Using the spin of an open shell in a 2-RDM bound: 7 electrons in 6 orbitals of the radical [CH]=C=CNS

The radical C₃H₄NS (SMILES [CH]=C=CNS, with its heavy atoms numbered from the left). Bond lengths in Å: C1–C2 1.21; C2–C3 1.37. We keep 7 electrons in 6 localized ROHF/6-31G* orbitals of the doublet, and freeze the other 38. Filled in the mean field: 1 = sp(N), 2 = π(C1–C2), 3 = π′(C1–C2). Half filled: 4 = p(C1) − p(C3). Empty: 5 = π*(C1–C2), 6 = π*(C1–C2–C3).

H = Σ h_pq E_pq + ½ Σ (pq|rs)(E_pq E_rs − δ_qr E_ps), where E_pq = a_p†a_q + b_p†b_q, and a and b annihilate up and down electrons. Our bounds are for this finite model, defined by these rounded integrals, with h_pq = h_qp, (pq|rs) = (qp|rs) = (rs|pq) and all others zero. Repulsion integrals under 6 were replaced by their mean field. All energies are in millihartree.
h11 = −2232, h22 = −2374, h33 = −2360, h44 = −1986, h55 = −2021, h66 = −1967, h12 = −26, h13 = −5, h14 = 49, h15 = 2, h16 = −2, h24 = 26, h26 = 145, h35 = 132, h46 = −63, h56 = 1
(11|11) = 635, (11|22) = 192, (11|33) = 183, (11|44) = 334, (11|55) = 186, (11|66) = 216, (22|22) = 456, (22|33) = 428, (22|44) = 297, (22|55) = 440, (22|66) = 454, (33|33) = 478, (33|44) = 274, (33|55) = 486, (33|66) = 429, (44|44) = 409, (44|55) = 285, (44|66) = 328, (55|55) = 522, (55|66) = 456, (66|66) = 482
(14|14) = 57, (16|16) = 8, (23|23) = 19, (24|24) = 56, (25|25) = 13, (26|26) = 109, (35|35) = 135, (36|36) = 12, (46|46) = 66, (56|56) = 18
(11|12) = 12, (11|14) = 102, (11|15) = 10, (11|16) = −16, (11|24) = −46, (11|26) = −13, (11|35) = −32, (11|46) = −67, (22|12) = −13, (22|14) = −35, (22|24) = 39, (22|26) = −33, (22|35) = −13, (22|46) = 54, (33|12) = −14, (33|14) = −29, (33|15) = −6, (33|24) = 42, (33|26) = −25, (33|35) = −9, (33|46) = 55, (44|12) = 17, (44|14) = −37, (44|16) = 21, (44|24) = −55, (44|26) = −10, (44|35) = −32, (44|46) = −64, (55|12) = −14, (55|14) = −32, (55|15) = −7, (55|24) = 43, (55|26) = −21, (55|46) = 62, (66|12) = −9, (66|14) = −39, (66|24) = 22, (66|26) = −43, (66|35) = −27, (66|46) = 40
(12|24) = −15, (12|35) = −9, (12|46) = −15, (14|16) = −18, (14|24) = 9, (14|46) = 7, (16|24) = −13, (16|26) = −8, (16|35) = −11, (16|46) = −15, (23|45) = 6, (23|56) = 16, (24|26) = 38, (24|35) = 48, (24|46) = 52, (25|36) = 13, (26|35) = 93, (26|46) = 20, (35|46) = 35, (45|56) = 6

How cheaply can we narrow the window on the energy E of the lowest doublet, and how much comes from its spin alone? The variational 2-RDM (two-electron reduced density matrix) lower bound, or bootstrap, is a semidefinite program. Its unknowns are the one- and two-body moments (expectation values), and it minimizes ⟨H⟩ under conditions that the true state meets. The moments that it finds, the minimizer, need not be those of any state. They can be taken real, and averaged over spin rotations. For an open shell, averaging over rotations makes the program smaller but the bound weaker. We start with the sum rules ⟨N⟩ = 7, ⟨E_pq N⟩ = 7⟨E_pq⟩ and ⟨S²⟩ = ¾, and with ⟨O†O⟩ ≥ 0 for every O that removes two electrons (the P condition), adds two (Q) or moves one (G). Our plan from the start is to take the state with Sz = S in place of the average over rotations. In the first step we compare that with some cheap conditions, and then we set a target for the gap. At each later step we try further conditions, going on to larger ones, up to a limit, if none gains much. We shortlist them by their results, and from that list keep the cheapest that meets the target, or else the cheapest that gains at least half as much as the best.

For orbital 1, say, α1 = a1†a1, β1 = b1†b1, α1′ = 1 − α1, n1 = E11, m1 = 2 − n1, S1 is its spin, and s1 and d1 project on single and double occupation. A configuration lists the number of electrons in each orbital. The upper bound comes from a trial state, here the lowest doublet eigenvector, at −9545.130. Its main configurations, with their weights rounded down, are 222100 93.2%, 212101 1.6%, 220120 1.5%, 211111 1.4%, 202102 0.92%, 211210 0.35%. Numbers are computed in floating point unless they are called proved. Proved bounds are rounded outwards. Unproved energies and gains can be off by 1 in their last digit, as we round them so that they add up. Working uses the printed numbers, an expectation value given without working uses the unrounded moments, and a 0 may be a small number rounded.

Step 1. P, Q and G give −9553.622, which leaves a gap of 8.492. We show a few of the moments, rounded, in units of 10⁻⁴. We mostly pick ones that differ a lot from the trial state's, or that a test below depends on.
moment | meaning | trial state | minimizer
d6 | π*(C1–C2–C3) doubly occupied | 106 | 234
m2n6 | holes in π(C1–C2) times electrons in π*(C1–C2–C3) | 748 | 1069
S3·S4 | spin correlation of π′(C1–C2) and orbital 4 | −3 | 136
S4·S5 | spin correlation of orbital 4 and π*(C1–C2) | 0 | 116
S4·S6 | spin correlation of orbital 4 and π*(C1–C2–C3) | −98 | −187
E62 | an electron from π(C1–C2) to π*(C1–C2–C3) | −87 | −81
E62E53 | electrons from π(C1–C2) to π*(C1–C2–C3) and from π′(C1–C2) to π*(C1–C2) | −2249 | −2610
Against the trial state, the minimizer changes the terms of H that move no electrons by +11.44. Among the others, it saves most on moving two electrons from π(C1–C2) and π′(C1–C2) to π*(C1–C2) and π*(C1–C2–C3) (−7.13), then an electron from π(C1–C2) to π*(C1–C2–C3) (−6.57), then a pair from π(C1–C2) to π*(C1–C2–C3) (−3.92).

In this step we search separately for inequalities that involve the total spin, and reserve up to two numbered tests for them, even if other kinds of test promise more. To find the other numbered tests, we scan thousands of simple inequalities and equations at the minimizer, and pick a few that it breaks, favouring short ones with a large estimated gain.

(1) While π*(C1–C2–C3) holds one electron, the other orbitals have spin 0 or 1, to make ½ in all. Then S6·S = ½(S² + S6² − (S − S6)²) is ¾ or −¼. So S6·S ≥ −¼ s6.
⟨S6·S⟩ = ⟨¾ s6 + S1·S6 + S2·S6 + S3·S6 + S4·S6 + S5·S6⟩ = ¾(132) + (−3) + (−39) + 57 + (−187) + (−59) = −132
⟨¼ s6 + S6·S⟩ = ¼(132) + (−132) = −99, which is impossible. The trial state gives 178. Mixing in 99/277 ≈ 36% of the trial state would repair it, so alone it can close at most that much of the gap.

(2) Let T = S3 + S5, the spin of π′(C1–C2) and π*(C1–C2), and R = S − T. They must couple to spin ½, so T·S = ½(S² + T² − R²) is 0 if T² = 0, and otherwise has these ranges: T² = ¾, −¼ to ¾; T² = 2, −½ to 1. So T² − T·S ≥ 0.
⟨T·R⟩ = ⟨S1·S3 + S2·S3 + S3·S4 + S3·S6 + S1·S5 + S2·S5 + S4·S5 + S5·S6⟩ = 0 + (−63) + 136 + 57 + 0 + 65 + 116 + (−59) = 252
With T·S = T² + T·R, ⟨T² − T·S⟩ = ⟨−T·R⟩ = −252, which is impossible. The trial state gives 32.

(3) X = α4 + α6 − α2′ takes integer values, so X(X − 1) ≥ 0.
⟨½X(X − 1)⟩ = ⟨α2′ − α2′α4 − α2′α6 + α4α6⟩ = 355 − 248 − 280 + 82 = −91, which is impossible. The trial state gives 9.5.

Erdahl's T1 condition is ⟨O†O + OO†⟩ ≥ 0 for any sum O of products of three annihilators. The three-body terms cancel. T2 is like T1, but for products of a creator followed by two annihilators. T2′ extends T2 by letting each of its two squares add its own single annihilators, on any of the same orbitals, to O. Three sets in braces give the orbitals for each of O's three factors. Doublet or quartet limits O to that spin. We can ask that a few orbitals have a positive reduced density matrix, with only the electron numbers and spins that the other orbitals can complete. Its higher moments are new unknowns, shared with any other condition on those orbitals.
A condition's cost is its number of Lagrange multipliers: one for an equation or inequality, and r(r + 1)/2 for each spin block with r rows, which makes 2034 for P, Q and G. Its least eigenvalue is that of its matrix at the current minimizer, in the moments' units, with a row for each distinct product of operators. Its gain is the rise in the bound when we add it and solve again. A density matrix has a row for each allowed state. Higher moments are chosen to make the least eigenvalue as large as possible, even where kept conditions share them.
Instead of averaging over rotations, we can take the member |ψ⟩ of the multiplet with Sz = S. Its up and down moments are then separate unknowns, the sum rules say that N↑ − 4, N↓ − 3 and S₊ = Σ a_p†b_p annihilate it, and each block has one change in Sz instead of one spin.
To search for good orbitals for a type of condition, we estimate the gains of many choices, solve with up to three of the most promising, and list the best. Other candidates may just take the orbitals of a numbered test. In all we solve with 13 conditions, and list 11.
condition | cost | least eigenvalue | gain
(2) alone | 1 | – | 1.702
(1) alone | 1 | – | 0.147
(1) for every choice of orbitals | 6 | – | 0.147
(2) for every choice of orbitals | 15 | – | 1.702
(3) for every choice of orbitals | 20 | – | 1.773
quartet T2 on {2,6}†{2,4,6}{3,4,6} | 78 | −158 | 2.079
density matrix of {2,4,6} | 104 | −11 | 3.541
density matrices of {2,4,6}, {3,4,5} and {3,4,6} | 312 | −15 | 3.912
T2′ on {2,4,6}†{2,6}{4,6} | 423 | −163 | 2.899
doublet T1 on {2,3,6}{2,4,6}{2,3,5,6} | 496 | −171 | 5.302
P, Q and G for Sz = S | 5772 | – | 5.732
Taking Sz = S gains most in this table, but we put a low cap on the others' cost. Adding all of T1 instead would gain 6.252 at a cost of 2695. As planned, we take Sz = S from now on, and the gap falls to 2.760. We set a target of 0.2.

Step 2.
moment | meaning | trial state | minimizer
n5 | electrons in π*(C1–C2) | 551 | 613
m3n5 | holes in π′(C1–C2) times electrons in π*(C1–C2) | 900 | 1005
α3 − β3 | spin density of π′(C1–C2) | −4 | 19
α4 − β4 | spin density of orbital 4 | 9673 | 9625
E62E53 | electrons from π(C1–C2) to π*(C1–C2–C3) and from π′(C1–C2) to π*(C1–C2) | −2249 | −2400

(4) X = α3′ + β3′ + α6 − α5 − β5 takes integer values, so X(X − 1) ≥ 0.
⟨½X(X − 1)⟩ = ⟨α5 + β5 + α3′β3′ − α3′α5 − β3′α5 − α3′β5 − β3′β5 + α3′α6 + β3′α6 + α5β5 − α5α6 − β5α6⟩ = 319 + 294 + 198 − 294 − 215 − 202 − 293 + 59 + 98 + 198 − 82 − 88 = −8, which is impossible. The trial state gives 11.6. So alone it can close at most 8/19.6 ≈ 41% of the gap.

(5) In a doublet, the spins of π(C1–C2) and π*(C1–C2–C3) are correlated equally along every axis, since 3 S2z S6z − S2·S6 has spin 2, which can't couple ½ to ½.
⟨3 S2z S6z − S2·S6⟩ = ⟨−½ α2′α6 + ½ β2′α6 + ½ α2′β6 + a2†b6†b2a6 − ½ β2′β6⟩ = −½(222) + ½(258) + ½(123) + 30 − ½(230) = −5.5, which is impossible.

Braces limit O to some orbitals. Spin-resolved P, Q and G count only the part of O|ψ⟩ whose spin equals its Sz = M ≥ 0. With O′ = [S₊, O] and O″ = [S₊, O′], its squared norm is ⟨O†O⟩ − ⟨O′†O′⟩/(2M + 2) + ⟨O″†O″⟩/(2(2M + 2)(2M + 3)). The quadrupole sum rules say that all two-body operators of spin 2 have zero expectation in a doublet.
We solve with 15 conditions, and list 11.
condition | cost | least eigenvalue | gain
(4) alone | 1 | – | 0.012
density matrix of {3,5} | 26 | – | 0.012
(4) for every choice of orbitals | 60 | – | 0.012
T2 on {1,2} | 116 | 3.2 | 0.000
quadrupole sum rules | 120 | – | 0.220
T2 on {2,4,6}†{3}{3,5} | 168 | −27 | 0.194
T1 on {6}{3,5}{2,4,6} | 230 | −33 | 0.358
T2′ on {2,6}†{3,5}{3,5} | 348 | −12 | 0.120
spin-resolved P | 786 | −36 | 0.187
spin-resolved Q | 786 | −47 | 0.152
spin-resolved G | 3294 | −51 | 0.706
We keep T1 on {6}{3,5}{2,4,6}, and the gap falls to 2.402.

Step 3.
moment | meaning | trial state | minimizer
m3 | holes in π′(C1–C2) | 550 | 605
n5 | electrons in π*(C1–C2) | 551 | 615
α2 − β2 | spin density of π(C1–C2) | 200 | 220
α4 − β4 | spin density of orbital 4 | 9673 | 9637
E62E53 | electrons from π(C1–C2) to π*(C1–C2–C3) and from π′(C1–C2) to π*(C1–C2) | −2249 | −2410

(6) In a doublet, the spins of π(C1–C2) and orbital 4 are correlated equally along every axis, since S2·S4 − 3 S2z S4z has spin 2, which can't couple ½ to ½.
⟨S2·S4 − 3 S2z S4z⟩ = ⟨½ α2′α4 − ½ β2′α4 − ½ α2′β4 − a2†b4†b2a4 + ½ β2′β4⟩ = ½(200) − ½(309) − ½(25) − 52 + ½(213) = −12.5, which is impossible.

We solve with 24 conditions, and list 12. From a long list like this one we also drop some at random, but never the best of all.
condition | cost | least eigenvalue | gain
T2 on {1,6} | 116 | −0.16 | 0.000
quadrupole sum rules | 120 | – | 0.188
density matrix of {3,5,6} | 218 | – | 0.226
T2 on {2,4,6}†{3,5}{3,5} | 252 | −20 | 0.169
density matrices of all pairs | 390 | – | 0.040
T1 on {2,3,5,6} | 620 | −14 | 0.365
spin-resolved P | 786 | −17 | 0.090
spin-resolved Q | 786 | −12 | 0.063
T1 on {2,5}{3,5}{2,3,4,6} | 926 | −18 | 0.431
T2 on {3,5}†{2,6}{1,2,4,6} | 1300 | −22 | 0.330
T1 on {3,6}{2,3,5,6}{2,4,5,6} | 1650 | −16 | 0.612
spin-resolved G | 3294 | −27 | 0.432
We keep T1 on {2,3,5,6}, and the gap falls to 2.037.

Step 4. The unit is now 10⁻⁵.
moment | meaning | trial state | minimizer
m3 | holes in π′(C1–C2) | 5498 | 5962
n5 | electrons in π*(C1–C2) | 5510 | 6025
α3 − β3 | spin density of π′(C1–C2) | −44 | 98
α4 − β4 | spin density of orbital 4 | 96735 | 96543
E62E53 | electrons from π(C1–C2) to π*(C1–C2–C3) and from π′(C1–C2) to π*(C1–C2) | −22493 | −24214
Against the trial state, the minimizer changes the terms of H that move no electrons by +3.82. Among the others, it saves most on moving two electrons from π(C1–C2) and π′(C1–C2) to π*(C1–C2) and π*(C1–C2–C3) (−3.18), then a pair from π′(C1–C2) to π*(C1–C2) (−1.37).

(7) In a doublet, the spins of π′(C1–C2) and π*(C1–C2) are correlated equally along every axis, since S3·S5 − 3 S3z S5z has spin 2, which can't couple ½ to ½.
⟨S3·S5 − 3 S3z S5z⟩ = ⟨½ α3′α5 − ½ β3′α5 − ½ α3′β5 − a3†b5†b3a5 + ½ β3′β5⟩ = ½(2899) − ½(2046) − ½(1926) − 935 + ½(2882) = −30.5, which is impossible.

We solve with 20 conditions, and list 12.
condition | cost | least eigenvalue | gain
quadrupole sum rules | 120 | – | 0.116
density matrices of all pairs | 390 | – | 0.000
T2 on {2,4,5,6}†{5}{2,3} | 672 | −94 | 0.035
spin-resolved P | 786 | −85 | 0.043
spin-resolved Q | 786 | −68 | 0.049
T1 on {3,6}{2,3,5,6}{2,4,5,6} | 1650 | −125 | 0.253
T1 on {2,4,6}{2,4,5,6}{3,4,5,6} | 2180 | −159 | 0.319
T1 on {1,2,4,5,6} | 2660 | −85 | 0.212
spin-resolved G | 3294 | −186 | 0.269
T1 on {1,2,4}{4,5,6}{1,2,3,5,6} | 5454 | −126 | 0.389
all of T1 | 8610 | −198 | 0.615
T2′ on {1,2,3,4,6}†{2,5,6}{2,4,5,6} | 14736 | −346 | 0.999
We keep all of T1, and the gap falls to 1.422.

Step 5. The unit is now 10⁻⁴.
moment | meaning | trial state | minimizer
α3 − β3 | spin density of π′(C1–C2) | −4 | 2
α4 − β4 | spin density of orbital 4 | 9673 | 9666
S2·S6 | spin correlation of π(C1–C2) and π*(C1–C2–C3) | −50 | −62
S3·S5 | spin correlation of π′(C1–C2) and π*(C1–C2) | −128 | −144
E62E53 | electrons from π(C1–C2) to π*(C1–C2–C3) and from π′(C1–C2) to π*(C1–C2) | −2249 | −2420

condition | cost | least eigenvalue | gain
quadrupole sum rules | 120 | – | 0.031
spin-resolved P | 786 | −3.2 | 0.022
spin-resolved Q | 786 | −4.1 | 0.030
spin-resolved G | 3294 | −5.0 | 0.121
T2 on {1,2,4,6} | 8432 | −0.70 | 0.005
T2′ on {2,3,4,5,6}†{2,3,6}{2,3,5,6} | 14270 | −3.8 | 0.130
T2 on {2,3,4,5,6}†{2,6}{2,3,4,5,6} | 14600 | −3.9 | 0.057
T2′ on {1,2,3,4,6}†{2,5,6}{2,4,5,6} | 14736 | −17 | 0.608
We keep T2′ on {1,2,3,4,6}†{2,5,6}{2,4,5,6}, and the gap falls to 0.814.

Step 6. The unit is now 10⁻⁵.
moment | meaning | trial state | minimizer
m3 | holes in π′(C1–C2) | 5498 | 5760
n5 | electrons in π*(C1–C2) | 5510 | 5735
α4 − β4 | spin density of orbital 4 | 96735 | 96569
α5 − β5 | spin density of π*(C1–C2) | 65 | 153
E62E53 | electrons from π(C1–C2) to π*(C1–C2–C3) and from π′(C1–C2) to π*(C1–C2) | −22493 | −23191

(8) In a doublet, the spins of sp(N) and π(C1–C2) are correlated equally along every axis, since S1·S2 − 3 S1z S2z has spin 2, which can't couple ½ to ½.
⟨S1·S2 − 3 S1z S2z⟩ = ⟨−½ α1′α2′ + ½ β1′α2′ + ½ α1′β2′ − a1†b2†b1a2 − ½ β1′β2′⟩ = −½(12) + ½(8) + ½(24) − 8 − ½(16) = −6, which is impossible.

We solve with 12 conditions, and list 11.
condition | cost | least eigenvalue | gain
quadrupole sum rules | 120 | – | 0.026
density matrix of {1,2,4} | 218 | – | 0.005
density matrices of all pairs | 390 | – | 0.000
spin-resolved P | 786 | −40 | 0.006
spin-resolved Q | 786 | −9.4 | 0.007
T2′ on {1,2,4,6}†{1,6}{2,6} | 2508 | −9.9 | 0.004
spin-resolved G | 3294 | −30 | 0.040
T2 on {1,3,4,5,6}†{3,5,6}{1,3,5,6} | 12060 | −12 | 0.002
T2′ on {2,3,4,5,6}†{2,3,6}{2,3,5,6} | 14270 | −18 | 0.009
T2 on {1,2,3,4,5,6}†{4,5,6}{2,3,5,6} | 33420 | −98 | 0.129
all of T2′ | 109632 | −196 | 0.396
The last addition has cut the gain of T2′ on {2,3,4,5,6}†{2,3,6}{2,3,5,6} from 0.130 to 0.009. We keep all of T2′, and the gap falls to 0.418.

We stop here, as the conditions have grown too costly.

The bound falls short of the target. All three spin-resolved conditions and the quadrupole sum rules, in place of our additions, would leave 1.828. Leaving out each addition in turn would lose 0.000, 0.000, 0.001, 0.000 and 0.396. For comparison, P, Q and G for Sz = S would leave 1.422 with all of T1 at a cost of 8610, or 0.419 with all of T2′ at a cost of 109632.

For the conditions that we kept, the Lagrange multipliers write H as a constant plus terms with nonnegative expectation values (a sum-of-squares certificate, too long to print). Rounding them and the trial state, checking in exact arithmetic and rounding the result outwards proves −9545.549 ≤ E ≤ −9545.130.
Evaluating the certificate in the trial state shows where the remaining gap is, rounded so as to add up: 0.058 in G and 0.360 in all of T2′. The other conditions have under 0.001 each.